Fermions at fillings 2/7, 3/7 and 2/3 of the lowest Landau level, with V₁ = 1, V₃ = 0.1 and V₅ = 0.1

Spin-polarized fermions on the infinite plane are confined to the lowest Landau level, with ν particles per flux quantum. A pair with relative angular momentum m costs Vₘ, with V₁ = 1, V₃ = 0.1 and V₅ = 0.1, and all others zero. We bound e, the least energy per particle, in this projected model.

Bounds are rounded outwards: lower ones down, and upper ones (the trial states' energies) up. Gaps and percentages come from the printed numbers.

The guiding centres Rⱼ have a structure factor s = ⟨|Σⱼ exp(ik·Rⱼ)|²⟩/N ≥ 0, averaged over angles and without the mean density's peak. Write x = k² and [f] = ∫s f exp(−x/2) dx. A particle has on average aₘ = 2ν − 2(−1)ᵐ + [Lₘ] ≥ 0 partners of relative angular momentum m, with Laguerre's Lₘ(x). The statistics make aₘ = 0 for even m. Pairs of holes can't be negative in number either, so aₘ ≥ 8 − 4/ν for odd m. With U = L₁ + 0.1L₃ + 0.1L₅ = 6/5 − (9/5)x + (13/20)x² − (11/60)x³ + (1/48)x⁴ − (1/1200)x⁵, e = ½ΣVₘaₘ = 1.2ν + 1.2 + [U]/2. Since s ≥ 0, any W ≤ U has [W] ≤ [U]. A certificate is a W whose moment the constraints bound from below. Interval arithmetic proves each inequality for all x > 0.

Those are the pair constraints. For three-fermion operators O, ⟨O†O + OO†⟩ ≥ 0 gives matrix conditions on the same unknowns. T2 is for a pair with odd m and a hole with angular momentum j about it, up to some m + j. Its diagonal is aₘ/4 + [ψ] ≥ 1, where ψ = 2(i!/(i + l)!) xˡ Lᵢ⁽ˡ⁾(x)² exp(−x/2), i = min(m, j) and l = |m − j|. T1 is for three particles, up to some total angular momentum, and starts with 3a₁ + a₃ ≥ 16 − 16/(3ν).

ν = 2/7. Use T2 for m = 3 and j = 3, with ψ = 2(1 − 3x + (3/2)x² − (1/6)x³)² exp(−x/2).
W = −0.3591L₀ + 0.7765L₁ − 0.1605L₂ + 0.008875L₃ − 0.0663L₄ + 0.0648L₅ − 0.0134L₆ + 0.0355ψ = 0.250875 − 0.460525x − 0.084675x²/2 − 0.123675x³/6 + 0.0567x⁴/24 + 0.0156x⁵/120 − 0.0134x⁶/720 + 0.0355ψ ≤ U

x | 0.5 | 1 | 1.9 | 4 | 5.6 | 8.1 | 15
U | 0.441 | −0.113 | −0.880 | −2.853 | −4.793 | −7.540 | −76.43
W | 0.009 | −0.251 | −0.880 | −2.874 | −4.794 | −7.541 | −76.58

So [W] = −2.86345 − 0.50175ν + 0.7765a₁ + 0.0648a₅ + 0.0355(a₃/4 + [ψ] − 1), and e ≥ 54/35 − 420953/280000 = 11047/280000.

ν = 3/7.
W = −0.54L₀ + 0.665L₁ − 0.244L₂ − 0.085L₄ + 0.046L₅ − 0.019L₆ = −0.177 + 0.047x − 0.579x²/2 + 0.26x³/6 − 0.14x⁴/24 + 0.068x⁵/120 − 0.019x⁶/720 ≤ U

x | 0.5 | 1 | 2.4 | 5 | 7 | 10 | 19
U | 0.441 | −0.113 | −1.286 | −4.050 | −6.418 | −10.13 | −404
W | −0.221 | −0.381 | −1.286 | −4.050 | −6.757 | −13.38 | −405

So [W] = −3.198 + 0.354ν + 0.665a₁ + 0.046a₅, and e ≥ 12/7 − 5331/3500 = 669/3500.

ν = 2/3.
W = −0.56L₀ + 0.7L₁ − 0.2L₂ − 0.05L₄ + 0.1L₅ = −0.01 − 0.6x + 0.5x²/2 − 0.8x³/6 + 0.45x⁴/24 − 0.1x⁵/120 ≤ U

x | 0.5 | 1 | 2.5 | 4 | 7 | 9.5 | 15
U | 0.441 | −0.113 | −1.370 | −2.853 | −6.418 | −9.216 | −76.43
W | −0.263 | −0.475 | −1.380 | −2.997 | −6.680 | −9.226 | −86.35

So [W] = −241/150 + 0.7(a₁ − 2) + 0.1(a₅ − 2), and e ≥ 2 − 241/300 = 359/300.

Upper bounds come from Hartree–Fock states. Uniform occupation gives 2νΣVₘ, and each density wave adds its direct energy less its exchange. Laughlin's 1/p state has aₘ = 0 for m < p, so its energy is at most the largest that the constraints then allow. Three crystals that converged poorly, and one with nearly the same aₘ as another, are left out.

State | ν = 2/7 | ν = 3/7 | ν = 2/3
uniform occupation | 0.686 | 1.029 | 1.600
stripes | 0.319 (period 3.6) | 0.662 (period 3.6) | 1.410 (period 3.6)
triangular Wigner crystal | 0.202 | 0.585 | 1.358 (of holes)
Laughlin fluid | 0.272 (1/3 with quasiholes) | – | –
triangular crystal of 2-particle bubbles | – | 0.753 | 1.493 (of holes)
domains of Laughlin's 1/3 and 2/3 | – | 0.744 | 1.336

Optimized lower bounds follow, first from the pair constraints up to a given m, and last with one group of them left out.

Constraints | ν = 2/7 | ν = 3/7 | ν = 2/3 | Time
m ≤ 5 | 0 | 0.133 | 1.199 | 0.02 s
m ≤ 7 | 0.033 | 0.191 | 1.240 | 0.03 s
m ≤ 11 | 0.037 | 0.194 | 1.241 | 0.05 s
m ≤ 15 | 0.042 | 0.197 | 1.244 | 0.06 s
m ≤ 19 | 0.043 | 0.200 | 1.244 | 0.08 s
pairs and T1 to 15 | 0.043 | 0.248 | 1.244 | 0.2 s
pairs and T2 to 4 | 0.043 | 0.200 | 1.244 | 0.1 s
pairs and T2 to 10 | 0.054 | 0.330 | 1.251 | 0.3 s
pairs and T1 to 15 and T2 to 16 | 0.074 | 0.358 | 1.264 | 1.1 s
m ≤ 19 without aₘ ≥ 0 | −0.482 | 0.094 | 1.244 | –
m ≤ 19 without hole pairs | – | – | 1.055 | –

With gaps relative to the best trial energy:
At ν = 2/7, 0.074 ≤ e ≤ 0.202 (63%); T1 and T2 close 19% of the gap that pairs leave.
At ν = 3/7, 0.358 ≤ e ≤ 0.585 (39%); T1 and T2 close 41% of the gap that pairs leave.
At ν = 2/3, 1.264 ≤ e ≤ 1.336 (5.4%); T1 and T2 close 22% of the gap that pairs leave.

The first amplitudes at the relaxations' optima are uncertified, and 0 means under 0.0005.

m | 1 | 3 | 5 | 7
ν = 2/7: aₘ with pair constraints | 0 | 0.87 | 0 | 5.47
with T1 and T2 | 0 | 1.49 | 0 | 2.54
in the best trial state | 0.13 | 0.90 | 1.80 | 1.75
ν = 3/7: aₘ with pair constraints | 0 | 4.02 | 0 | 1.25
with T1 and T2 | 0.25 | 3.16 | 1.54 | 0.87
in the best trial state | 0.74 | 2.22 | 2.07 | 1.27
ν = 2/3: aₘ with pair constraints | 2.00 | 2.89 | 2.00 | 4.64
with T1 and T2 | 2.00 | 3.22 | 2.07 | 2.84